14 bosons on Haldane's sphere at 2l = 13 with Gaussian repulsion

N = 14 bosons share the 14 orbitals of one Landau level on a sphere, a finite shell with l = 13/2. That is one flux quantum above the value 2l = N − 2 of the Moore–Read ν = 1 state. With n_m the number of pairs of angular momentum 2l − m (m even), and Haldane's pseudopotentials V_m as coefficients,
H = 0.367 n₀ + 0.05 n₂ + 0.007 n₄ + 0.001 n₆.
These are the rounded values for exp(−r²/2) in the n = 0 Landau level, with r the chord in magnetic lengths ℓ and radius √(13/2). There is no neutralizing background. Bound the ground-state energy E.

Bounds are rounded outwards (lower ones down, upper ones up), and the certificate's constant down. Gaps come from the printed numbers.

The 7 numbers n_m ≥ 0 sum to 91. Spread evenly over the pair states they give 9.71, the mean energy of all 2.0×10⁷ states. The occupations 20005000050002 of the L_z orbitals give E ≤ 6.28. An unrestricted condensate (0.2 s) gives E ≤ 7.06. The best vector in 381,676 occupation states (40 s) gives E ≤ 4.64. Gaps to the best upper bound are given as shares of the 5.07 gained below that mean.

Minimizing ⟨H⟩ over mean n_m, under conditions that every state obeys, bounds E from below. The rank-k density multipole has the square G_k = 14 + 2 Σ R_k(m) n_m ≥ 0, where the 6j symbol in R_k(m) = 14(−1)^m{13/2 13/2 13−m; 13/2 13/2 k} makes it a polynomial in x = (13 − m)(14 − m)/97.5 − 1: R₁ = x, R₂ = (195 x² + 2 x − 65)/128.
With G₁ alone, the minimum 0.63 has n₄ = 91, where R₁ ≈ −0.077 and G₁ = 0. Dually, with rounded multipliers, every V_m ≥ 0.0083 + 0.0172 R₁, and Σ R_k n_m ≥ −7, so E ≥ 91·0.0083 − 7·0.0172 ≥ 0.63.
With G₁ and G₂ alone, the minimum 2.38 has n₂ = 44, n₄ = 26 and n₁₂ = 21, where R₂ ≈ −0.312, −0.500, 0.938 and G₁ = G₂ = 0. Dually, again with rounded multipliers, every V_m ≥ 0.0358 + 0.0800 R₁ + 0.0453 R₂, so E ≥ 91·0.0358 − 7·0.1253 ≥ 2.38.
With G₁, …, G₃ alone, the minimum 3.70 has n₀ = 3.9, n₂ ≈ 45.30, n₆ = 180/19 and n₈ ≈ 32.32, where R₃ ≈ 0.421, −0.450, 0.455, 0.231 and G₁ = G₂ = G₃ = 0.
With G₁, …, G₄ alone, the minimum 3.98 has n₀ ≈ 5.22, n₂ ≈ 40.79, n₆ ≈ 26.37, n₈ ≈ 12.19 and n₁₂ = 289/45, where R₄ ≈ 0.234, −0.112, −0.128, −0.441, 0.795 and G₁ = G₂ = G₃ = G₄ = 0.
Each row gives the bound, and the multipole that its minimum violates most, both from unrounded n_m.
conditions | E ≥ | gap | worst multipole | time
G_k, k ≤ 1 | 0.63 | 79% | G₂ = −77 | <1 ms
G_k, k ≤ 2 | 2.38 | 45% | G₃ = −58 | <1 ms
G_k, k ≤ 3 | 3.70 | 19% | G₄ = −25 | <1 ms
G_k, k ≤ 4 | 3.98 | 13% | all ≥ 0 | <1 ms
Onsager's choice, subtracting the potential's own multipole expansion, gives 3.80 (gap 17%).

A rounded certificate for the full linear program subtracts
0.086 G₁ + 0.078 G₂ + 0.041 G₃ + 0.011 G₄
from H, leaving the constant −3.0240 and pair energies ≥ 0.0764. So E ≥ 91·0.0764 − 3.0240 ≥ 3.92. The best trial state's excess of 0.72 over that sits, by unrounded values, in G₃ (33%), G₄ (24%), G₂ (16%), n₄ (13%) and G₁ (8%), with the other 6% in smaller terms. The unrounded certificate, which isn't printed, proves the stronger 3.98.

In all, 3.98 ≤ E ≤ 4.64, with the lower bound from the unrounded certificate.

The mean n_m at each optimum, and the structure factor from all the unrounded n_m (uncertified):
m | x | spread evenly | linear program | best trial
0 | 0.87 | 23.40 | 5.22 | 8.17
2 | 0.35 | 19.93 | 40.79 | 30.24
4 | −0.08 | 16.47 | 0 | 16.00
6 | −0.43 | 13.00 | 26.37 | 15.87
8 | −0.69 | 9.53 | 12.19 | 10.85
10 | −0.88 | 6.07 | 0 | 6.69
12 | −0.98 | 2.60 | 6.42 | 3.17
G_k/14 for k = 1, …, 12, linear program: 0, 0, 0, 0, 1.51, 5.04, 2.44, 1.57, 0.94, 1.74, 3.03, 1.57.
Best trial: 0.04, 0.10, 0.41, 1.10, 1.94, 2.53, 2.31, 2.00, 1.90, 1.97, 2.04, 1.97.

Adding ⟨H⟩ ≤ 4.64 and extremizing each quantity proves that every ground state has 5.21 ≤ ⟨n₀⟩ ≤ 9.11, 20.69 ≤ ⟨n₂⟩ ≤ 42.19, ⟨G₆⟩ ≤ 79.19 and G₁ ≤ 7.66. As L(L + 1) = 48.75 G₁, its angular momentum is L ≤ 18, out of a possible 91.